Proving the ground-state spin of ions of spin 1/2 and 1 joined by two ligands at 100° as the hopping varies

The cluster has seven orbitals and 11 electrons, with model parameters in eV:
- ion A: orbital d₁ at ε = −2; U = 4
- ligands L and M: orbitals x and y at ε = −6; U = 4, J = 1.2
- ion B: orbitals d₁ and d₂ at ε = −4.8; U = 4, J = 0.6
Each atom has Σ εᵢnᵢ + U Σ nᵢ↑nᵢ↓, plus Kanamori's (U − 5J/2)nᵢnⱼ − 2J Sᵢ·Sⱼ + J(c†ᵢ↑c†ᵢ↓cⱼ↓cⱼ↑ + h.c.) for each pair of its orbitals. The hopping −t Σσ (c†ᵢσ cⱼσ + h.c.) has t = 0.77 for A(d₁)–L(x) and A(d₁)–M(x); t = −0.77 for B(d₁)–L(x) and B(d₁)–M(x); t = 0.64 for A(d₁)–L(y), B(d₁)–L(y), A(d₁)–M(y) and B(d₁)–M(y); t = −0.1 for A(d₁)–B(d₁).

Let H(λ) be this Hamiltonian with every hopping multiplied by λ. E(S) is the finite model's lowest energy with 11 electrons and total spin S. Which spin is lowest at each point of 1 ≤ λ ≤ 2?

Lower bounds are rounded down, intervals where the spin is proved are rounded inwards, and those that contain a crossing outwards. Percentages come from the printed intervals.

Values on a grid prove nothing in between, but each E is a minimum of functions linear in λ, and so is concave. It therefore lies above the chord through any two lower bounds, between their points, and below the straight line ⟨H(λ)⟩ of any one trial state, whose slope is that state's hopping energy per unit λ. The lower bounds below come from verified Cholesky factorizations (the numbers of multiplets are 112 for S = 1/2 and 35 for S = 3/2; 0.09 s in all), and the lines from the lowest state at each point, rounded upwards.

λ | E(1/2) ≥ | line above E(1/2) | E(3/2) ≥ | line above E(3/2)
1 | −34.8344 | −32.5809 − 2.2534λ | −34.8570 | −32.5662 − 2.2906λ
1.2 | −35.2990 | −32.4371 − 2.3848λ | −35.3286 | −32.4277 − 2.4173λ
1.28 | −35.5143 | −30.8552 − 3.6398λ | −35.5236 | −32.3794 − 2.4562λ
1.3 | −35.5872 | −30.8409 − 3.6509λ | −35.5728 | −32.3679 − 2.4651λ
2 | −38.2431 | −30.4383 − 3.9023λ | −37.3744 | −32.0739 − 2.6502λ

The lines above E(1/2) from λ = 1.3 and 2 meet at λ ≈ 1.60143, at a height of −36.6876. The rival chord, under E(3/2), is at −36.3486 there and clears both ends too, so S = 1/2 on that whole interval. Between λ = 1.28 and 1.3, the chord under E(1/2) minus the line −32.3794 − 2.4562λ above E(3/2) goes from 0.009036 to −0.01474, which gives S = 3/2 from 1.28 up to 1.28760. Between λ = 1.3 and 1.28, the chord under E(3/2) minus the line −30.8409 − 3.6509λ above E(1/2) goes from 0.01427 to −0.009548, which gives S = 1/2 from 1.3 down to 1.289. The points were chosen one at a time, each near the middle of a long stretch that was still open. Using every interval's chords and the lines from its two ends, they decide this much:

point added | proved | share of the range left open
1 and 2 | S = 3/2 on (1, 1.02); S = 1/2 on (1.38, 2) | 36%
1.2 | S = 3/2 on (1, 1.22); S = 1/2 on (1.36, 2) | 14%
1.3 | S = 3/2 on (1, 1.264); S = 1/2 on (1.289, 2) | 2.5%
1.28 | S = 3/2 on (1, 1.2876); S = 1/2 on (1.28802, 2) | 0.042%

The quartet and the doublet cross somewhere in 1.28760 ≤ λ ≤ 1.28802. At λ = 1.28 their lines' slopes are −2.4562 and −3.6398, so raising λ favours the doublet.